Weighted Anderson clusters for the spin-1 Heisenberg bond-alternating chain with four-spin exchange

Each cell n ∈ ℤ has spins aₙ and bₙ of length 1 (ħ = 1), and

H = Σₙ [aₙ·bₙ − 0.5 bₙ·aₙ₊₁ + 0.5 [(aₙ·bₙ)(aₙ₊₁·bₙ₊₁) + (bₙ·aₙ₊₁)(bₙ₊₁·aₙ₊₂)]].

Bound the ground-state energy per cell, e, by sharing each coupling among its copies in a finite cluster, equally and then optimally.

Gaps come from the printed, rounded bounds.

If the translates of K add up to H, then e is at least K's lowest level. All bounds are verified and rounded outwards. On the consecutive sites a₁, b₁, a₂, b₂, a₃ (written a₁…a₃), equal shares give

K = (1/2) [a₁·b₁ + a₂·b₂ + (a₁·b₁)(a₂·b₂) + (b₁·a₂)(b₂·a₃)] − (1/4) (b₁·a₂ + b₂·a₃).

The lowest sectors of K begin at −1 for total spin 0 (6 multiplets), −1.822 for 1 (15), −1.742 for 2 (15) and −1.922 for 3 (10). So e ≥ −1.922.

The lowest multiplet has ⟨a₁·b₁⟩ = 0.76 and ⟨a₂·b₂⟩ = −1.69; ⟨b₁·a₂⟩ = −0.21 and ⟨b₂·a₃⟩ = 0.02. To first order, moving part of a positive coupling to a copy with a higher mean, or of a negative coupling to a copy with a lower mean, raises the level. Optimizing and rounding gives

K = 0.515 a₁·b₁ + 0.485 a₂·b₂ − 0.26 b₁·a₂ − 0.24 b₂·a₃ + 0.5 (a₁·b₁)(a₂·b₂) + 0.5 (b₁·a₂)(b₂·a₃).

The lowest sectors of K begin at −1.027 for total spin 0, −1.884 for 1, −1.780 for 2 and −1.890 for 3. So e ≥ −1.890. This cluster's −1.889 in the table below uses the shares before rounding.

Matrix-product states of bond dimension χ give e ≤ −1.517 (χ = 2), −1.744 (χ = 4) and −1.745 (χ = 8 to 48). For 6 of the 10 clusters tried, picked by their results, the table has the lower bound with equal shares, that level's total spin, and the bound with optimized shares. A gap is the distance to −1.745 as a fraction of |e| ≈ 1.745.

cluster | spins | states | equal shares | total spin | gap | optimized | gap | time
a₁…a₃ | 5 | 243 | −1.922 | 3 | 10% | −1.889 | 8.3% | 0.02 s
b₁…a₄ | 6 | 729 | −1.998 | 4 | 14% | −1.825 | 4.6% | 0.06 s
a₁…a₄ | 7 | 2187 | −2.339 | 3 | 34% | −1.808 | 3.6% | 0.4 s
a₁…b₄ | 8 | 6561 | −1.935 | 2 | 11% | −1.801 | 3.2% | 1 s
b₁…a₅ | 8 | 6561 | −2.291 | 4 | 31% | −1.791 | 2.6% | 0.6 s
a₁…a₅ | 9 | 19683 | −1.855 | 5 | 6.3% | −1.785 | 2.3% | 2 s

So −1.785 ≤ e ≤ −1.745. The lower bound comes from the row a₁…a₅, by a separate certificate that is not printed. Optimized, b₁…a₄ already beats the −1.855 of nine spins with equal shares. On a₁…a₄ optimizing gains 0.531. With the rest kept equal, reweighting aₙ·bₙ alone recovers 80% of the unrounded gain; bₙ·aₙ₊₁ alone, 12%; (aₙ·bₙ)(aₙ₊₁·bₙ₊₁) and (bₙ·aₙ₊₁)(bₙ₊₁·aₙ₊₂) alone, 4% (separate gains need not add up).

On a₁…a₅, the rounded shares below, listed from left to right, prove e ≥ −1.787. This cluster's −1.785 in the table above uses the shares before rounding. At the optimum, some state of the lowest level gives all copies of a term one mean. The means are uncertified.

term | copies' means at equal shares | new shares | common mean at the optimum | trial state
aₙ·bₙ | −1.97, 0.98, −1.84, 0.91 | 0.108, 0.237, 0.401, 0.254 | −0.474 | −0.478
bₙ·aₙ₊₁ | 0.19, 0.33, −0.69, 1.00 | −0.087, −0.212, −0.17, −0.031 | 0.059 | 0.034
(aₙ·bₙ)(aₙ₊₁·bₙ₊₁) | −1.94, −1.84, −1.81 | 0.057, 0.211, 0.232 | −1.889 | −1.903
(bₙ·aₙ₊₁)(bₙ₊₁·aₙ₊₂) | −0.25, −1.11, −0.69 | 0.177, 0.207, 0.116 | −0.674 | −0.599

Periodic rings have the uncertified energies per cell −1.7650 for 4 cells (inside [−1.785, −1.745]) and −1.4620 for 5 (above).

With coupling J on (aₙ·bₙ)(aₙ₊₁·bₙ₊₁) and (bₙ·aₙ₊₁)(bₙ₊₁·aₙ₊₂), the cluster a₁…a₃ has these rounded best shares. The upper bounds use χ ≤ 16.

J | equal-share bound | shares of aₙ·bₙ | bₙ·aₙ₊₁ | e ≥ | e ≤
0.25 | −1.25 | 0.495, 0.505 | −0.255, −0.245 | −1.243 | −1.213
0.75 | −2.689 | 0.52, 0.48 | −0.25, −0.25 | −2.655 | −2.384
1 | −3.472 | 0.523, 0.477 | −0.245, −0.255 | −3.440 | −3.038
1.5 | −5.060 | 0.53, 0.47 | −0.24, −0.26 | −5.028 | −4.372